Boundary terms in a cluster bound for the Hubbard model of poly(vinylidene 2,6-pyridinylene)

An infinite chain of C7H5N units is modelled by one π orbital on each of the sites A, B, C, E, F, G, L (carbon); D (imine nitrogen). Each cell's bonds, with the far end's cell offset in brackets, are of five types:
  α: A–B, with t = 2.6
  β: C–D, D–E, with t = 2.4
  γ: C–L, E–F, with t = 2.4
  δ: F–G, G–L, with t = 2.4
  ζ: A–C, E–A(1), with t = 2.2
Coordination numbers are 3 for A, C and E, 1 for B, and 2 for D, F, G and L.

  H = −Σ_bonds t T_ij + Σ_sites [(U/2) q_i² + ε q_i],

with T_ij = Σ_σ (c†_iσ c_jσ + h.c.) and q_i = n_i − 1. Here U = 5; ε = 0 on A, B, C, E, F, G and L; ε = −1.2 on D. Energies are in eV. There is n = 1 electron per site, and e is the ground-state energy per site.

Take the clusters I = A0 C0 D0 G0 L0 and II = A0 B0 C0 D0 L0, with sites numbered 1 to 5 in that order. Sites are named by position, so B1 is site B of cell 1. Which equalities between the means of equivalent operators raise their lower bound on e most, starting from equal weights?

Bounds are rounded outwards (lower ones down, upper ones up). Gaps and percentages come from the printed numbers.

Averaging a ground state over the lattice's symmetries keeps its energy and gives equivalent terms equal means. The equivalent sites are C ~ E and F ~ L. So if a cluster operator h has the same total coefficient, for each type of term, as one cell of H − μ Σ q_i, then 8e = ⟨h⟩, which is at least the lowest level λ of h over all sectors of particle number and Sᶻ. Each bound has its own best μ, and a cluster's means refer to a mixture of the lowest states of h with the right density. Cluster I has the bonds β 23, γ 25, δ 45, ζ 12. Cluster II has the bonds α 12, β 34, γ 35, ζ 13. Equal weights on all their symmetric copies give
  h on I = −2.4(T_23 + T_25) − 4.8 T_45 − 2.2 T_12 + 1.25(q_1² + q_3²) + 2.5(q_2² + q_4² + q_5²) − 0.6 q_3 − μ[0.5(q_1 + q_3) + (q_2 + q_4 + q_5)],
  h on II = −2.6 T_12 − 2.4(T_34 + T_35) − 2.2 T_13 + 1.25(q_1² + q_4²) + 2.5(q_2² + q_3² + q_5²) − 0.6 q_4 − μ[0.5(q_1 + q_4) + (q_2 + q_3 + q_5)],
and, adding the two λ, e ≥ −2.7138 at μ ≈ 0.66. The largest sector has 100 states. Some of the means that should agree are (uncertified)
  q_1² in I 0.247, q_1² in II 0.364;
  q_3 in I 0.048, q_4 in II 0.030;
  q_5² in I 0.389, q_5² in II 0.196;
  T_25 in I 0.541, T_35 in II 1.114;
  T_12 in I 1.218, T_13 in II 0.676;
  q_1 in I −0.048, q_1 in II −0.031.

Upper bounds come from trial states. Uncorrelated sites, filled at random so as to minimize just the on-site terms, have energy 0. A Hartree–Fock state (local spins up to 0.08, hardly any net spin) gives e ≤ −2.0117. Matrix-product states of bond dimension 16, 40 and 100 give e ≤ −2.1571, −2.1910 and −2.1927. A gap is the distance from a lower bound to −2.1927, relative to the energy 2.1927 gained over the uncorrelated sites.

If operators O₁ and O₂ are equivalent in the lattice, a multiple of O₁ − O₂ may be added to h, and the best one forces ⟨O₁⟩ = ⟨O₂⟩. We write S_i for the spin at i, Y_ij = Σ_σ (c†_iσ c_jσ + h.c.)(n_i,−σ − n_j,−σ)² and S_ij = ½ c†_i σ c_j + h.c. (σ being the Pauli matrices). For the five types of operator whose means disagree most, among simple ones on up to three orbitals, imposing just the most violated relation gives
  T_35 in II − T_25 in I, with mean 0.573: e ≥ −2.6863;
  Y_35 in II − Y_25 in I, with mean 0.560: e ≥ −2.6826;
  T_12 in I − T_13 in II, with mean 0.542: e ≥ −2.6916;
  Y_12 in I − Y_13 in II, with mean 0.540: e ≥ −2.6898;
  q_5² T_23 in I − q_5² T_34 in II, with mean 0.365: e ≥ −2.6750.
Each step below makes such trials and keeps the best, reoptimizing all coefficients. An arrow is a translation, and ~ another symmetry.
step | O₁ | O₂ | their sites | ⟨O₁⟩, ⟨O₂⟩ before | both after | lower bound | its rise as a share of the starting gap
1 | q_5² T_23 in I | q_5² T_34 in II | L0 C0 D0 → L0 C0 D0 | 0.527, 0.162 | 0.385 | −2.6750 | 7.4%
2 | Y_12 in I | Y_13 in II | A0 C0 → A0 C0 | 1.148, 0.376 | 0.559 | −2.6287 | 8.9%
3 | q_1² T_35 in II | q_1² T_25 in I | A0 C0 L0 → A0 C0 L0 | 0.409, 0.097 | 0.257 | −2.5954 | 6.4%
4 | T_35 in II | T_25 in I | C0 L0 → C0 L0 | 0.950, 0.684 | 0.763 | −2.5868 | 1.7%
5 | q_1² T_34 in II | q_1² T_23 in I | A0 C0 D0 → A0 C0 D0 | 0.508, 0.213 | 0.484 | −2.5734 | 2.6%
6 | q_3 T_12 in I | q_4 T_13 in II | D0 A0 C0 → D0 A0 C0 | 0.251, 0.076 | 0.121 | −2.5717 | 0.3%
7 | q_5² T_12 in I | q_5² T_13 in II | L0 A0 C0 → L0 A0 C0 | 0.363, 0.246 | 0.331 | −2.5661 | 1.1%
8 | S_3·S_14 in II | S_2·S_13 in I | C0 A0 D0 → C0 A0 D0 | −0.263, −0.323 | −0.288 | −2.5642 | 0.4%
9 | T_14 in II | T_13 in I | A0 D0 → A0 D0 | −0.053, −0.104 | −0.052 | −2.5640 | 0.04%

Steps 1, 2, 3, 5, 6, 7, 8 and 9 bring in operators that h did not contain. Rounded to three decimals, the final certificate, at μ = −0.098, adds to h
  1.055(q_5² T_23 in I − q_5² T_34 in II) + 0.525(Y_12 in I − Y_13 in II) + 0.028(q_1² T_35 in II − q_1² T_25 in I) + 0.971(T_35 in II − T_25 in I) + 0.639(q_1² T_34 in II − q_1² T_23 in I) − 0.004(q_3 T_12 in I − q_4 T_13 in II) + 0.673(q_5² T_12 in I − q_5² T_13 in II) + 0.508(S_3·S_14 in II − S_2·S_13 in I) + 0.053(T_14 in II − T_13 in I).
With 0, 1, 2, … electrons the lowest levels are about 10.21, 1.75, −5.59, −9.29, −12.109, −12.109, −12.109, −9.75, −6.28, 1.16, 9.79 on I; 10.21, 3.58, −2.83, −6.12, −8.403, −8.402, −8.403, −6.41, −3.31, 3.12, 9.79 on II. The proved minima give e ≥ [−12.1093 − 8.4031]/8 ≥ −2.5641. A separate certificate, not shown, has less rounded coefficients, and its own minima over all particle numbers give −2.5640.

Optimizing the weights of H's terms imposes 11 relations and gives −2.5642. Whole families, with P_ij = c†_i↑ c†_i↓ c_j↓ c_j↑ + h.c., X_ij = Σ_σ (c†_iσ c_jσ + h.c.)(n_i,−σ − ½) and R_kij = c†_k↑ c†_k↓ (c_i↓ c_j↑ + c_j↓ c_i↑) + h.c., add to that:
family | more relations | lower bound | share of that gap closed
+ q_k² S_i·S_j | 12 | −2.5599 | 1.2%
+ S_i·S_j | 6 | −2.5601 | 1.1%
+ X_ij | 12 | −2.5602 | 1.1%
+ q_i q_j | 6 | −2.5612 | 0.8%
+ P_ij | 6 | −2.5612 | 0.8%
+ S_k·S_ij | 12 | −2.5615 | 0.7%
+ q_k² T_ij | 12 | −2.5619 | 0.6%
+ R_kij | 12 | −2.5627 | 0.4%
+ q_k T_ij | 12 | −2.5627 | 0.4%
+ q_i q_j² | 12 | −2.5633 | 0.2%
+ q_k S_i·S_j | 12 | −2.5634 | 0.2%
+ Y_ij | 6 | −2.5635 | 0.2%
+ T_ij | 3 | −2.5636 | 0.2%
+ q_i² q_j² | 6 | −2.5637 | 0.1%
+ the families on up to two orbitals together | 57 | −2.5568 | 2.0%
+ the families on up to three orbitals together | 133 | −2.5567 | 2.0%
The first eight families' largest mismatches at the optimized weights are q_1² S_2·S_3 in I −0.069 against q_1² S_3·S_4 in II −0.087; S_4·S_5 in II 0.055 against S_3·S_5 in I 0.022; X_54 in II 0.125 against X_53 in I 0.043; q_1 q_4 in II −0.020 against q_1 q_3 in I −0.057; P_14 in II −0.020 against P_13 in I −0.054; S_1·S_45 in II 0.026 against S_1·S_35 in I −0.002; q_1² T_34 in II 0.481 against q_1² T_23 in I 0.448; R_325 in I −0.011 against R_435 in II −0.034.
The family q_k q_i q_j, with four relations, gains next to nothing alone and has no row. The last row took 3 s from a warm start, and the nine chosen relations reach 95% of its gain over their starting point.

The gap 0.3640 of the best bound splits among the terms of H by the difference of their uncertified means:
term | coefficient per site | mean in the bound | in the best trial state | part of the gap
q_i² on C and E | 0.625 | 0.393 | 0.379 | −0.009
T_ij on β bonds | −0.6 | 1.500 | 1.199 | 0.181
T_ij on γ bonds | −0.6 | 0.774 | 1.186 | −0.247
T_ij on δ bonds | −0.6 | 1.731 | 1.261 | 0.282
T_ij on ζ bonds | −0.55 | 0.923 | 0.642 | 0.155
Seven smaller terms, not listed, make up 0.002.

Result: −2.5567 ≤ e ≤ −2.1927 eV, a gap of 17%. The lower bound comes from adding the families on up to three orbitals together, by a separate certificate that is not shown. The best mean-field energy found, −2.0117, is too high by 0.1810 to 0.5450.